Li₃He¹⁰⁺ as a T, lowest π state: a lower bound from the local energy of a combination of Slater functions

An electron moves around these fixed nuclei, with positions (x, y, z) in bohr:
  1: charge 2 at (−0.61, 0, 0)
  2: charge 3 at (1.39, 0, 0)
  3: charge 3 at (−0.61, 2, 0)
  4: charge 3 at (−0.61, −2, 0)
E is the lowest level that is odd in z. In atomic units, without the constant repulsion between the nuclei, H = −∇²/2 + V, where V is the sum over the nuclei of −(charge)/(distance from the nucleus). The lowest such state is χ = z times a positive function, as it has no nodes beyond those that its symmetry forces. Since ∇²χ = 0, ∇²(χf) = χΔf, where Δf = ∇²f + 2∇χ·∇f/χ.
A variational calculation with many Gaussians gives E ≈ −4.481 (computed). The task is to prove a lower bound without a basis set.

Terms that are alike share a coefficient, and are written as sums:
  Σ is over all the nuclei
  Σ_A is over nucleus 1
  Σ_B is over nucleus 2
  Σ_K is over the pair (1, 2), 2.0 apart
  Σ_L is over the pairs (1, 3) and (1, 4), 2.0 apart
  Σ_M is over the pairs (2, 3) and (2, 4), 2.8 apart
  Σ_T is over the triples (1, 2, 3) and (1, 2, 4)
Inside a sum, a, b and d are the electron's distances from the first, second and third nucleus. So |∇a| = 1 and Δa = 4/a, and c = ∇a·∇b is the cosine of the angle between the directions to the two nuclei. Also r² = x² + y² + z².

For a positive function P, which may have cusps but no kink across a surface, the local energy of φ = χP is
  W = Hφ/φ = V − ΔP/(2P).
For any state ψ of this symmetry, integration by parts gives ⟨ψ|H − W|ψ⟩ = ∫|∇ψ − ψ∇φ/φ|²/2 ≥ 0, so E ≥ inf W (Barta's inequality). If P is a linear combination of fixed functions, W ≥ a given bound is one linear constraint on the coefficients for each point, so the best bound comes from linear programs, and needs no integrals. Only a few constraints are active. Adding a multiple of f to P changes W at the rate ((V − W)f − Δf/2)/P. The sum of these rates, weighted by the active constraints' Lagrange multipliers, is the rate at which the best bound starts to change, so it gives the coefficient's sign. The exception is an f that outgrows P far away, as a negative coefficient would then make P negative. Limits are for ε → 0⁺. Where W diverges, the constraint is that its leading coefficient is not negative, and the rates are those of that coefficient. The rates use the printed coefficients. Multipliers and optimized values are only computed. The multipliers add up to 1, apart from those where W diverges, and negligible ones are left out. “Proved” means that P > 0 and W ≥ the bound were verified for all configurations by interval arithmetic on boxes, with 1/r as a coordinate far away, and with each pole bounded through its coefficient. Proved bounds are rounded down, and the gaps and their percentages come from the bounds and E as printed.

Far away, W tends to −k²/2 if P falls off as exp(−kr), so the bound can only approach E if k ≤ √(−2E) ≈ 2.99. Start with equal orbitals on all the nuclei, P = Σ(exp(−2.9a)). At a nucleus, W has a pole with coefficient 5.8/P minus the charge. For one nucleus of each kind:
  nucleus 1: P ≈ 1.009, coefficient 3.748
  nucleus 2: P ≈ 1.004, coefficient 2.777
  nucleus 3: P ≈ 1.003, coefficient 2.783
No pole is negative, and E ≥ −6.8 is proved, which leaves a gap of 2.3 to the computed E. W is lowest at (0.4, 0.9, 0), 1.3 from nucleus 2, which is constraint (1).

Each new term comes from a scan of simple ones, with exponents and constants sized from the variational calculation. Every candidate in turn is added, with all the coefficients roughly optimized, and is set aside if that fails or makes them very large. One of the rest is picked by how close its bound comes to the computed E, with a penalty for a long formula. The other candidates shown are sampled afterwards, favouring those that gain, but leaving out any that beat it or nearly tie. Pairs of the candidates shown are tried too, though some may be skipped. A pair is kept only if it looks clearly better than those tried that include the term picked and have no tiny coefficient. The search also tries dropping a term that it added earlier. These tries are reported only when they are adopted.

Round 1. About 110 candidates are tried for a term βf, including these:
  f = Σ_B(a² exp(−4a)), Δf = Σ_B((10 − 32a + 16a²) exp(−4a)).
  f = Σ_L(exp(−1.45a − 1.45b)/(a + b)), Δf = Σ_L((−5.8/(a(a + b)) − 5.8/(b(a + b)) + 4.205(1 + c)/(a + b) − 4/(a(a + b)²) − 4/(b(a + b)²) + 5.8(1 + c)/(a + b)² + 4(1 + c)/(a + b)³) exp(−1.45a − 1.45b)).
  f = Σ_M((a + b) exp(−1.45a − 1.45b)), Δf = Σ_M((4/a − 5.8(a + b)/a + 4/b − 5.8(a + b)/b − 5.8(1 + c) + 4.205(1 + c)(a + b)) exp(−1.45a − 1.45b)). It outgrows P far away, so β ≥ 0.
  f = Σ_M(a² exp(−2.9b)), Δf = Σ_M((10 − 11.6a²/b + 8.41a² − 11.6ac) exp(−2.9b)). It outgrows P far away, so β ≥ 0.
  f = Σ_M(exp(−2.9a)/(1 + b)), Δf = Σ_M((−11.6/(a(1 + b)) + 8.41/(1 + b) − 4/(b(1 + b)²) + 5.8c/(1 + b)² + 2/(1 + b)³) exp(−2.9a)).
  f = Σ_B(a² exp(−10a)), Δf = Σ_B((10 − 80a + 100a²) exp(−10a)).
  f = Σ_T((a + b + d) exp(−0.97a − 0.97b − 0.97d)).
With all the coefficients optimized again:
  f | rate at (1) | best β | bound
  Σ_B(a² exp(−4a)) | 0.18 | 2.6 | −6.62
  Σ_L(exp(−1.45a − 1.45b)/(a + b)) | 0.16 | 4.5 | −6.40
  Σ_M((a + b) exp(−1.45a − 1.45b)) | 2.8 | 4.9 | −5.53
  Σ_M(a² exp(−2.9b)) | −3.3 | no gain (meaning under about 1% of what is left to gain)
  Σ_M(exp(−2.9a)/(1 + b)) | 0.25 | 5.0 | −6.51
  Σ_B(a² exp(−10a)) | −0.0012 | −36 | −6.70
  Σ_T((a + b + d) exp(−0.97a − 0.97b − 0.97d)) | 4.5 | 8.7 | −4.88
Keep Σ_T((a + b + d) exp(−0.97a − 0.97b − 0.97d)), so that P = Σ(exp(−2.9a)) + β Σ_T((a + b + d) exp(−0.97a − 0.97b − 0.97d)).
With β = 8, E ≥ −4.89 is proved, which leaves a gap of 0.41.

Round 2. About 110 candidates are tried for a term γf, including these:
  f = Σ_K(a² exp(−2.9b)), Δf = Σ_K((10 − 11.6a²/b + 8.41a² − 11.6ac) exp(−2.9b)). It outgrows P far away, so γ ≥ 0.
  f = Σ_L((a − b)² exp(−1.45a − 1.45b)), Δf = Σ_L((8(a − b)/a − 5.8(a − b)²/a − 8(a − b)/b − 5.8(a − b)²/b + 4(1 − c) + 4.205(1 + c)(a − b)²) exp(−1.45a − 1.45b)).
  f = Σ_L(b² exp(−2.9a)), Δf = Σ_L((10 − 11.6b²/a + 8.41b² − 11.6bc) exp(−2.9a)). It outgrows P far away, so γ ≥ 0.
  f = Σ_L(ab exp(−2a − 2b)), Δf = Σ_L((4a/b + 4b/a − 12a − 12b + 2c + 8ab − 4ac − 4bc + 8abc) exp(−2a − 2b)).
  f = z² exp(−4√(2 + r²)), Δf = (6 + 16r²z²/(2 + r²) + 4r²z²/((2 + r²)√(2 + r²)) − 36z²/√(2 + r²)) exp(−4√(2 + r²)).
  f = Σ_M((a − b) exp(−2.9a)), Δf = Σ_M((4/a − 11.6(a − b)/a − 4/b + 5.8(c − 1) + 8.41(a − b)) exp(−2.9a)).
  f = Σ_L(ab exp(−1.45a − 1.45b)), Δf = Σ_L((4a/b + 4b/a − 2.9a(3 + c) − 2.9b(3 + c) + 2c + 4.205ab(1 + c)) exp(−1.45a − 1.45b)). It outgrows P far away, so γ ≥ 0.
With all the coefficients optimized again:
  f | best γ | bound
  Σ_K(a² exp(−2.9b)) | no gain
  Σ_L((a − b)² exp(−1.45a − 1.45b)) | no gain
  Σ_L(b² exp(−2.9a)) | 0.042 | −4.85
  Σ_L(ab exp(−2a − 2b)) | no gain
  z² exp(−4√(2 + r²)) | −57 | −4.83
  Σ_M((a − b) exp(−2.9a)) | −0.82 | −4.88
  Σ_L(ab exp(−1.45a − 1.45b)) | 0.44 | −4.81
Keep Σ_L(ab exp(−1.45a − 1.45b)), so that P = Σ(exp(−2.9a)) + β Σ_T((a + b + d) exp(−0.97a − 0.97b − 0.97d)) + γ Σ_L(ab exp(−1.45a − 1.45b)).
With γ = 0.4 and β = 5, E ≥ −4.82 is proved, which leaves a gap of 0.34.
At the optimum, the active constraints are:
  (1) (2.1, 0, 1.2), 1.4 from nucleus 2: multiplier 0.63
  (2) (−0.98, 1.17, 0), 0.91 from nucleus 3: multiplier 0.37

Round 3. So far k = 2.9. Try other values in P = Σ(exp(−ka)) + β Σ_T((a + b + d) exp(−ka/3 − kb/3 − kd/3)) + γ Σ_L(ab exp(−0.5ka − 0.5kb)), with k/3 rounded up to two digits, optimizing the coefficients for each:
  k = 2.1: −5.68
  k = 2.3: −5.46
  k = 2.6: −5.11
  k = 2.8: −4.87
  k = 2.9: −4.81
So k stays at 2.9.

Round 4. About 110 candidates are tried for a term δf, including these:
  f = Σ_A(a³ exp(−2.9a)), Δf = Σ_A((18a − 29a² + 8.41a³) exp(−2.9a)). It outgrows P far away, so δ ≥ 0.
  f = Σ_K(exp(−2.32a − 0.58b)), Δf = Σ_K((−9.28/a − 2.32/b + 0.3364(17 + 8c)) exp(−2.32a − 0.58b)).
  f = Σ_A(exp(−2.9a)/(1 + a)), Δf = Σ_A((−11.6/(a(1 + a)) + 8.41/(1 + a) − 4/(a(1 + a)²) + 5.8/(1 + a)² + 2/(1 + a)³) exp(−2.9a)).
  f = Σ_L(exp(−2.9a)/(3 + b)), Δf = Σ_L((−11.6/(a(3 + b)) + 8.41/(3 + b) − 4/(b(3 + b)²) + 5.8c/(3 + b)² + 2/(3 + b)³) exp(−2.9a)).
With all the coefficients optimized again:
  f | rates at (1), (2) | weighted sum | best δ | bound
  Σ_A(a³ exp(−2.9a)) | −0.0029, −0.074 | −0.029 | no gain
  Σ_K(exp(−2.32a − 0.58b)) | −0.011, −0.056 | −0.028 | −1.1 | −4.788
  Σ_A(exp(−2.9a)/(1 + a)) | −0.0022, −0.079 | −0.031 | −0.56 | −4.797
  Σ_L(exp(−2.9a)/(3 + b)) | −0.0023, −0.035 | −0.014 | −1.7 | −4.795
Keep Σ_K(exp(−2.32a − 0.58b)), so that P = Σ(exp(−2.9a)) + β Σ_T((a + b + d) exp(−0.97a − 0.97b − 0.97d)) + γ Σ_L(ab exp(−1.45a − 1.45b)) + δ Σ_K(exp(−2.32a − 0.58b)).
With δ = −1, γ = 0.3 and β = 4.3, E ≥ −4.8 is proved, which leaves a gap of 0.32.
At the optimum, the active constraints are:
  (1) (2.4, 0, 1.3), 1.6 from nucleus 2: multiplier 0.8
  (2) (−1.3, 1.1, 0), 1.1 from nucleus 3: multiplier 0.1
  (3) (0.625, 0, 0), 0.77 from nucleus 2: multiplier 0.1

Round 5. About 110 candidates are tried for a term ηf, including these:
  f = Σ_K(ab exp(−2a − 2b)), Δf = Σ_K((4a/b + 4b/a − 12a − 12b + 2c + 8ab − 4ac − 4bc + 8abc) exp(−2a − 2b)).
  f = Σ_M(ab exp(−2a − 2b)), Δf = Σ_M((4a/b + 4b/a − 12a − 12b + 2c + 8ab − 4ac − 4bc + 8abc) exp(−2a − 2b)).
  f = Σ_M(exp(−1.45a − 2.9b)), Δf = Σ_M((−5.8/a − 11.6/b + 2.1025(5 + 4c)) exp(−1.45a − 2.9b)).
  f = Σ_M((a + b) exp(−1.45a − 1.45b)).
  f = Σ_B(a exp(−2.9a)), Δf = Σ_B((4/a − 17.4 + 8.41a) exp(−2.9a)).
  f = Σ_K(exp(−2.9a)/(3 + b)), Δf = Σ_K((−11.6/(a(3 + b)) + 8.41/(3 + b) − 4/(b(3 + b)²) + 5.8c/(3 + b)² + 2/(3 + b)³) exp(−2.9a)).
  f = Σ_K(ab exp(−1.45a − 1.45b)), Δf = Σ_K((4a/b + 4b/a − 2.9a(3 + c) − 2.9b(3 + c) + 2c + 4.205ab(1 + c)) exp(−1.45a − 1.45b)).
With all the coefficients optimized again:
  f | rates at (1), (2), (3) | weighted sum | best η | bound
  Σ_K(ab exp(−2a − 2b)) | −0.0086, −0.0068, 0.039 | −0.0037 | no gain
  Σ_M(ab exp(−2a − 2b)) | −0.0062, −0.0022, −0.0012 | −0.0053 | −5.7 | −4.77
  Σ_M(exp(−1.45a − 2.9b)) | −0.00049, −0.0041, −0.000099 | −0.00081 | no gain
  Σ_M((a + b) exp(−1.45a − 1.45b)) | 0.039, −0.019, 0.0056 | 0.030 | 0.87 | −4.77
  Σ_B(a exp(−2.9a)) | 0.66, −0.0082, 0.056 | 0.53 | 0.87 | −4.74
  Σ_K(exp(−2.9a)/(3 + b)) | −0.0013, −0.025, −0.016 | −0.0051 | no gain
  Σ_K(ab exp(−1.45a − 1.45b)) | 0.16, −0.026, −0.065 | 0.12 | 0.089 | −4.78
Keep Σ_B(a exp(−2.9a)), so that P = Σ(exp(−2.9a)) + β Σ_T((a + b + d) exp(−0.97a − 0.97b − 0.97d)) + γ Σ_L(ab exp(−1.45a − 1.45b)) + δ Σ_K(exp(−2.32a − 0.58b)) + η Σ_B(a exp(−2.9a)).
With η = 0.9, δ = −1.1, γ = 0.5 and β = 6, E ≥ −4.76 is proved, which leaves a gap of 0.28.
At the optimum, the active constraints are:
  (1) (−1.05, 1.22, 0), 0.90 from nucleus 3: multiplier 0.64
  (2) (0.8, 0, 0), 0.59 from nucleus 2: multiplier 0.19
  (3) (0, 0, 0), 0.61 from nucleus 1: multiplier 0.1
  (4) (−1.8, 0, 0), 1.2 from nucleus 1: multiplier 0.07

Round 6. About 100 candidates are tried for a term ζf, including these:
  f = z² exp(−4√(2 + r²)).
  f = exp(−2.9√(2 + r²)), Δf = (8.41r²/(2 + r²) + 2.9r²/((2 + r²)√(2 + r²)) − 14.5/√(2 + r²)) exp(−2.9√(2 + r²)).
  f = x² exp(−4√(2 + r²)), Δf = (2 + 16r²x²/(2 + r²) + 4r²x²/((2 + r²)√(2 + r²)) − 36x²/√(2 + r²)) exp(−4√(2 + r²)).
  f = Σ_K(exp(−1.45a − 1.45b)/(a + b)), Δf = Σ_K((−5.8/(a(a + b)) − 5.8/(b(a + b)) + 4.205(1 + c)/(a + b) − 4/(a(a + b)²) − 4/(b(a + b)²) + 5.8(1 + c)/(a + b)² + 4(1 + c)/(a + b)³) exp(−1.45a − 1.45b)).
  f = Σ_M(exp(−2.9a)/(1 + b)).
  f = exp(−2.9√(5 + r²)), Δf = (8.41r²/(5 + r²) + 2.9r²/((5 + r²)√(5 + r²)) − 14.5/√(5 + r²)) exp(−2.9√(5 + r²)).
With all the coefficients optimized again:
  f | rates at (1), (2), (3), (4) | weighted sum | best ζ | bound
  z² exp(−4√(2 + r²)) | −0.0014, −0.0045, −0.010, −0.0020 | −0.0029 | −25 | −4.686
  exp(−2.9√(2 + r²)) | −0.0077, −0.0090, 0.025, −0.0024 | −0.0043 | −4.4 | −4.734
  x² exp(−4√(2 + r²)) | 0.00015, 0.0030, −0.0033, 0.0034 | 0.00057 | 17 | −4.740
  Σ_K(exp(−1.45a − 1.45b)/(a + b)) | −0.0061, 0.14, 0.15, −0.0058 | 0.037 | 2.9 | −4.718
  Σ_M(exp(−2.9a)/(1 + b)) | −0.0026, 0.22, −0.034, −0.0011 | 0.037 | 0.40 | −4.736
  exp(−2.9√(5 + r²)) | −0.00097, −0.0018, −0.00046, 0.00031 | −0.00099 | −130 | −4.675
Keep exp(−2.9√(5 + r²)), so that P = Σ(exp(−2.9a)) + β Σ_T((a + b + d) exp(−0.97a − 0.97b − 0.97d)) + γ Σ_L(ab exp(−1.45a − 1.45b)) + δ Σ_K(exp(−2.32a − 0.58b)) + η Σ_B(a exp(−2.9a)) + ζ exp(−2.9√(5 + r²)).
With ζ = −130, η = 0.6, δ = −1, γ = 1.4 and β = 7.5, E ≥ −4.681 is proved, which leaves a gap of 0.20.

In all, P = Σ(exp(−2.9a)) + 7.5 Σ_T((a + b + d) exp(−0.97a − 0.97b − 0.97d)) + 1.4 Σ_L(ab exp(−1.45a − 1.45b)) − Σ_K(exp(−2.32a − 0.58b)) + 0.6 Σ_B(a exp(−2.9a)) − 130 exp(−2.9√(5 + r²))
gives E ≥ −4.681. The gap is 4.5% of the binding energy, −E.